Landau levels with both Rashba and Dresselhaus coupling

An electron in the continuum plane has H = ½π² + 0.2(σ_xπ_y − σ_yπ_x) + 0.3(σ_xπ_x − σ_yπ_y) − 0.25σ_z, with π = p + ½(−y, x) for a field B = 1, Pauli matrices σ and ħ = m = e = 1. With n the Landau index, the parity (−1)ⁿσ_z is conserved. Enclose E, the lowest Landau level of parity −1.

Bounds, including intermediate ones, are rounded outwards (lower ones down, upper ones up). Relative gaps and percentages come from the printed numbers.

The state (n, σ_z) has energy (n + ½) − 0.25σ_z. The Rashba term joins (n, ↑) to (n + 1, ↓), with the squared element 2·1·0.2²(n + 1) = 0.08(n + 1). The Dresselhaus term joins (n, ↓) to (n + 1, ↑), with 0.18(n + 1). The sector is a chain with energies aᵢ and bonds bᵢ from i to i + 1:
i | n, spin | aᵢ | bᵢ²
0 | 0, ↓ | 0.75 | 0.18
1 | 1, ↑ | 1.25 | 0.16
2 | 2, ↓ | 2.75 | 0.54
3 | 3, ↑ | 3.25 | 0.32
4 | 4, ↓ | 4.75 | 0.9
5 | 5, ↑ | 5.25 | 0.48
6 | 6, ↓ | 6.75 | 1.26
7 | 7, ↑ | 7.25 | 0.64

Completing the square on the lowering operator leaves 0.5 − 0.25 − 0.08 = 0.17 for ↑ and 0.5 + 0.25 − 0.18 = 0.57 for ↓, so H ≥ 0.17.

Cutting the chain gives upper bounds. For lower bounds, Cauchy–Schwarz trades each bond b of the tail for shifts −w and −b²/w of its two sites. If the tail then stays above ε, there are at most as many levels below ε as negative pivots dᵢ = aᵢ − ε − bᵢ²/dᵢ₊₁.

Keep 3 sites, with w alternating between 0.21 and 0.08 from b₂ on. Site 3 becomes 3.25 − 0.08 − 0.54/0.21 ≥ 0.5985, and site 4 becomes 4.75 − 0.21 − 0.32/0.08 ≥ 0.5400. Every two sites these rise by 0.29 and 0. At ε = 0.4871:
  d₂ = 2.2629 − 0.21 ≈ 2.0529
  d₁ = 0.7629 − 0.16/2.0529 ≈ 0.68496
  d₀ = 0.2629 − 0.18/0.68496 ≈ 0.00011
With no negative pivots, E ≥ 0.4871. The plain cut at ε = 0.4892 has
  d₂ = 2.2608
  d₁ = 0.7608 − 0.16/2.2608 ≈ 0.690029
  d₀ = 0.2608 − 0.18/0.690029 ≈ −0.000059
With one negative pivot, E ≤ 0.4892.

Keep 6 sites, with w alternating between 0.08 and 0.19 from b₅ on. Site 6 becomes 6.75 − 0.19 − 0.48/0.08 ≥ 0.560000000, and site 7 becomes 7.25 − 0.08 − 1.26/0.19 ≥ 0.538421052. Every two sites these rise by 0 and 0.11. At ε = 0.487271196:
  d₅ = 4.762728804 − 0.08 ≈ 4.6827288
  d₄ = 4.262728804 − 0.9/4.6827288 ≈ 4.07053318
  d₃ = 2.762728804 − 0.32/4.07053318 ≈ 2.684115024
  d₂ = 2.262728804 − 0.54/2.684115024 ≈ 2.0615451754
  d₁ = 0.762728804 − 0.16/2.0615451754 ≈ 0.68511711646
  d₀ = 0.262728804 − 0.18/0.68511711646 ≈ 0.00000000089
With no negative pivots, E ≥ 0.487271196. The plain cut at ε = 0.487271245 has
  d₅ = 4.762728755
  d₄ = 4.262728755 − 0.9/4.76272876 ≈ 4.07376145
  d₃ = 2.762728755 − 0.32/4.07376145 ≈ 2.684177273
  d₂ = 2.262728755 − 0.54/2.684177273 ≈ 2.0615497921
  d₁ = 0.762728755 − 0.16/2.0615497921 ≈ 0.68511724127
  d₀ = 0.262728755 − 0.18/0.68511724127 ≈ −0.00000000025
With one negative pivot, E ≤ 0.487271245.

In exact arithmetic, with gaps relative to the cyclotron energy 1:
sites | first w | lower | upper | relative gap | seconds
1 | 0.27 | 0.47 | 0.76 | 0.29 | 0.04
2 | 0.08 | 0.486 | 0.508 | 0.022 | 0.03
3 | 0.21 | 0.4871 | 0.4892 | 0.0021 | 0.03
4 | 0.08 | 0.487270 | 0.487331 | 6.1e-5 | 0.04
5 | 0.2 | 0.4872710 | 0.4872740 | 3.0e-6 | 0.03
6 | 0.08 | 0.487271196 | 0.487271245 | 4.9e-8 | 0.04

The eigenstate's weights on sites 0 to 5 are about 0.7148, 0.2741, 0.0103, 7.7e-4, 1.5e-5 and 6.1e-7 (uncertified). They give ⟨σ_z⟩ ≈ −0.450. Second-order perturbation theory from site 0 gives 0.75 − 0.18/0.5 ≈ 0.3900, which is below the best lower bound by 9.7% of 1.

The first three levels of each parity:
parity | level | lower | upper
+1 | 1 | 0.19189 | 0.19190
+1 | 2 | 1.35941 | 1.35942
+1 | 3 | 2.47972 | 2.47974
−1 | 1 | 0.48727 | 0.48728
−1 | 2 | 1.38334 | 1.38335
−1 | 3 | 2.27420 | 2.27421
The ground level has parity +1, and the first gap lies between 0.29537 and 0.29539, against 0.5 without spin–orbit coupling.